Rabi model: which of two sectors lies lower

A doublet (σz = ±1, σ₊ = σ₋† = |↑⟩⟨↓|) couples to an untruncated oscillator a. In units of a's quantum,
H = a†a + 2.5σz + (a + a†)(σ₊ + σ₋).
E₁ is the lowest energy among the states that H connects to |0,↓⟩ (no quanta), and E₂ the same for |0,↑⟩. Enclose E₂ − E₁.

Bounds are rounded outwards (lower ones down, upper ones up), and pivots are rounded down. Gaps come from the printed numbers.

First sector. aσ₊ annihilates |0,↓⟩, and a†σ₊ and a†σ₋ alternately generate |0,↓⟩, |1,↑⟩, |2,↓⟩, |3,↑⟩, |4,↓⟩, …. In this chain d(n) = ⟨n|H|n⟩ and β(n) = ⟨n−1|H|n⟩², counting sites from 0.
|2j,↓⟩: d(2j) = 2j − 2.5, β(2j) = 2j.
|2j+1,↑⟩: d(2j+1) = (2j+1) + 2.5 = 2j + 3.5, β(2j+1) = 2j+1.
Thus d = −2.5, 3.5, −0.5, 5.5, 1.5, 7.5, 3.5, 9.5, … and β = 0, 1, 2, 3, 4, 5, 6, 7, ….

Second sector. aσ₋ annihilates |0,↑⟩, and a†σ₋ and a†σ₊ alternately generate |0,↑⟩, |1,↓⟩, |2,↑⟩, |3,↓⟩, |4,↑⟩, ….
|2j,↑⟩: d(2j) = 2j + 2.5, β(2j) = 2j.
|2j+1,↓⟩: d(2j+1) = (2j+1) − 2.5 = 2j − 1.5, β(2j+1) = 2j+1.
Thus d = 2.5, −1.5, 4.5, 0.5, 6.5, 2.5, 8.5, 4.5, … and β = 0, 1, 2, 3, 4, 5, 6, 7, ….

In the first sector, ψ = (50, −10, 8, −2) has Σψ² = 2668 and Σdψ² = −6250 + 350 − 32 + 22 = −5910, and the links subtract 2(500√1 + 80√2 + 16√3) ≥ 1281.6, so ⟨H⟩ ≤ (−5910 − 1281.6)/2668 ≤ −2.695. For any weight q > 0, a link can lower the energy by at most qψ(n)² + (β/q)ψ(n−1)², by a completed square. So H ≥ diag R, with R(n) = d(n) − q(n) − β(n+1)/q(n+1) and q(0) = 0. In the second sector, q(2j) = 0.8(2j) and q(2j+1) = 0.625(2j+1) give
R(2j) = 2j + 2.5 − 0.8(2j) − 1.6 = 0.4j + 0.9,
R(2j+1) = 2j − 1.5 − 0.625(2j+1) − 1.25 = 0.75j − 3.375.
Beyond site 4, R(n) ≥ R(5) = −1.875 ≥ x = −2.108, so there the pivots of H − x, eliminated inwards by p(n) = d(n) − x − β(n+1)/p(n+1), are at least q(n). From q(5) = 3.125, rounding down:
p(4): 8.608 − 5/3.125 → 7.008
p(3): 2.608 − 4/7.008 → 2.037
p(2): 6.608 − 3/2.037 → 5.135
p(1): 0.608 − 2/5.135 → 0.218
p(0): 4.608 − 1/0.218 → 0.02
All are positive, so E₂ ≥ −2.108 > −2.695 ≥ E₁.

Conversely, for E₂, ψ = (11, −50, 14, −11, 3) has Σψ² = 2947 and Σdψ² = 302.5 − 3750 + 882 + 60.5 + 58.5 = −2446.5, and the links subtract 2(550√1 + 700√2 + 154√3 + 33√4) ≥ 3745.3, so ⟨H⟩ ≤ (−2446.5 − 3745.3)/2947 ≤ −2.101. For E₁, q(2j) = 0.625(2j) and q(2j+1) = 0.625(2j+1) give
R(2j) = 2j − 2.5 − 0.625(2j) − 1.6 = 0.75j − 4.1,
R(2j+1) = 2j + 3.5 − 0.625(2j+1) − 1.6 = 0.75j + 1.275.
Beyond site 3, R(n) ≥ R(4) = −2.6 ≥ x = −2.699, and from q(4) = 2.5:
p(3): 8.199 − 4/2.5 → 6.599
p(2): 2.199 − 3/6.599 → 1.744
p(1): 6.199 − 2/1.744 → 5.052
p(0): 0.199 − 1/5.052 → 0.001
Hence 0.587 ≤ E₂ − E₁ ≤ −2.101 + 2.699 = 0.598.

With more digits, and the two gaps' sum relative to the splitting of about 0.592:
last site kept | E₁ | E₂ | both gaps/splitting | decided | time
1 | [−3.35, −2.66] | [−2.94, −1.73] | 3.2 | no | 6 ms
2 | [−2.80, −2.68] | [−2.63, −2.02] | 1.2 | yes | 7 ms
4 | [−2.69790, −2.69703] | [−2.1068, −2.1020] | 0.0096 | yes | 6 ms
5 | [−2.697241, −2.697203] | [−2.1063, −2.1049] | 0.0024 | yes | 5 ms
7 | [−2.69722680, −2.69722638] | [−2.105502, −2.105483] | 3.3e-5 | yes | 7 ms
So 0.591724 ≤ E₂ − E₁ ≤ 0.591744 from the last row, against 1 without the coupling. The last row's upper states have ⟨a†a⟩ ≈ 0.0888 and ⟨σz⟩ ≈ −0.924, against ⟨a†a⟩ ≈ 1.13 and ⟨σz⟩ ≈ −0.786 (uncertified).

With the couplings scaled by λ:
λ | E₂ − E₁
0.25 | [0.973, 0.974]
0.5 | [0.896, 0.897]
0.75 | [0.768, 0.769]
1 | [0.591, 0.592]
1.25 | [0.376, 0.377]
1.5 | [0.161, 0.162]
2 | [0.00524, 0.00525]